The lowest band of a two-dimensional electron in a reversing magnetic field

H = −∂²/∂x² + (−i∂/∂y − A(x))² acts in the continuum plane. The field B = A′ is −2 for x < 0, −0.5 for 0 < x < 2 and 1 for x > 2, and A(0) = 0. Enclose E, the bottom of the spectrum.

Bounds are rounded outwards (lower ones down, upper ones up), and the least values of G and the parabolas' minima are rounded down. Gaps come from the printed numbers.

Here A = −2x, −½x and x − 3 in turn. For ψ = e^(iky)f(x), the potential for f is (A − k)², with lowest level E(k). The commutator of the two velocities gives H ≥ −B ≥ −1. Dropping the field altogether gives 0.

From above, take f = 4 + 3x − x² on −1 < x < 4, and 0 elsewhere.
x | ∫f² | ∫f′² | ∫Af² | ∫A²f²
−1 to 0 | 181/30 | 49/3 | 97/30 | 284/105
0 to 2 | 976/15 | 14/3 | −542/15 | 2608/105
2 to 4 | 496/15 | 62/3 | −68/5 | 1192/105
The best k is ⟨A⟩ ≈ −0.4464, with energy 0.4000 + 0.3734 − 0.1993, so E ≤ 0.575.

At k = −0.5, for any continuous F, expanding ∫(f′ + Ff)² ≥ 0 bounds E(k) by the least of G = F′ − F² + (A + 0.5)².
x | F | G | least
below 0 | −1.06 + 1.4x | 0.5264 + 0.968x + 2.04x² | 0.411
0 to 0.25 | −1.06 + 1.28x | 0.4064 + 2.2136x − 1.3884x² | 0.406
0.25 to 0.5 | −0.95 + 0.84x | 0.1875 + 1.096x − 0.4556x² | 0.433
0.5 to 0.75 | −0.85 + 0.64x | 0.1675 + 0.588x − 0.1596x² | 0.421
0.75 to 1 | −0.79 + 0.56x | 0.1859 + 0.3848x − 0.0636x² | 0.438
1 to 1.25 | −0.71 + 0.48x | 0.2259 + 0.1816x + 0.0196x² | 0.427
1.25 to 1.5 | −0.61 + 0.4x | 0.2779 − 0.012x + 0.09x² | 0.403
1.5 to 1.75 | −0.55 + 0.36x | 0.3075 − 0.104x + 0.1204x² | 0.422
1.75 to 2 | −0.41 + 0.28x | 0.3619 − 0.2704x + 0.1716x² | 0.414
2 to 2.25 | −0.65 + 0.4x | 6.2275 − 4.48x + 0.84x² | 0.400
2.25 to 2.5 | −1.01 + 0.56x | 5.7899 − 3.8688x + 0.6864x² | 0.407
2.5 to 2.75 | −1.21 + 0.64x | 5.4259 − 3.4512x + 0.5904x² | 0.400
2.75 to 3 | −1.32 + 0.68x | 5.1876 − 3.2048x + 0.5376x² | 0.411
3 to 3.25 | −1.32 + 0.68x | 5.1876 − 3.2048x + 0.5376x² | 0.411
3.25 to 3.5 | −1.19 + 0.64x | 5.4739 − 3.4768x + 0.5904x² | 0.410
above 3.5 | −2.1 + 0.9x | 2.74 − 1.22x + 0.19x² | 0.797
So E(−0.5) ≥ 0.400, against an uncertified estimate of 0.483.

Outside −5 ≤ k ≤ 4, |A − k| ≥ 4 for 0 ≤ x ≤ 2. Any zero of A − k then has 2.5 magnetic lengths of uniform field on each side. Cut out with Neumann ends, that oscillator starts above 0.98|B|, and the potential is higher everywhere else, so E(k) ≥ 0.98. In between, E(k) − k² is a minimum of functions linear in k, so it's concave and lies above its chords. Fine step potentials bound E(k) at each node:
k | E(k) ≥ | parabola below E back to the last node (rounded) | its minimum
−5 | 19.259 | – | –
−1 | 0.716 | k² + 1.3643k + 1.0803 | 0.716 at −1
−0.5 | 0.482 | k² + 1.0320k + 0.7480 | 0.481 at −0.52
−0.4 | 0.483 | k² + 0.9100k + 0.6870 | 0.479 at −0.46
0 | 0.618 | k² + 0.7375k + 0.6180 | 0.482 at −0.37
1 | 0.993 | k² − 0.6250k + 0.6180 | 0.520 at 0.31
1.7 | 0.999 | k² − 2.6914k + 2.6844 | 0.873 at 1.35
2.5 | 0.999 | k² − 4.2000k + 5.2490 | 0.839 at 2.10
3.2 | 0.999 | k² − 5.7000k + 8.9990 | 0.876 at 2.85
4 | 0.999 | k² − 7.2000k + 13.7990 | 0.839 at 3.60
The weakest stretch, −0.5 to −0.4, gives E ≥ 0.479.

Finite elements at k = −0.455 give E ≤ 0.481243. Adding nodes where the bound is weakest, with each E(k) bounded to five places:
nodes | weakest k | lower | gap/max abs(B) | seconds
2 | 0.51 | −12 | 6.2 | 0.8
4 | −0.48 | −1.2 | 0.84 | 1
7 | 1.75 | 0.434 | 0.024 | 2
11 | −0.46 | 0.48111 | 6.7e-5 | 4
12 | −0.46 | 0.481195 | 2.4e-5 | 4
With 12 nodes, the parabolas stay above the unrounded upper bound outside [−0.5, −0.4], so any minimizing k lies there.

At k = −0.455, ⟨x⟩ ≈ 1.63, ⟨(A − k)²⟩ ≈ 0.185 and E″ ≈ 1.5, and the regions hold 0.0367, 0.6090 and 0.3543 of the state (uncertified). The band dips at least 0.518 below the bulk Landau level 1.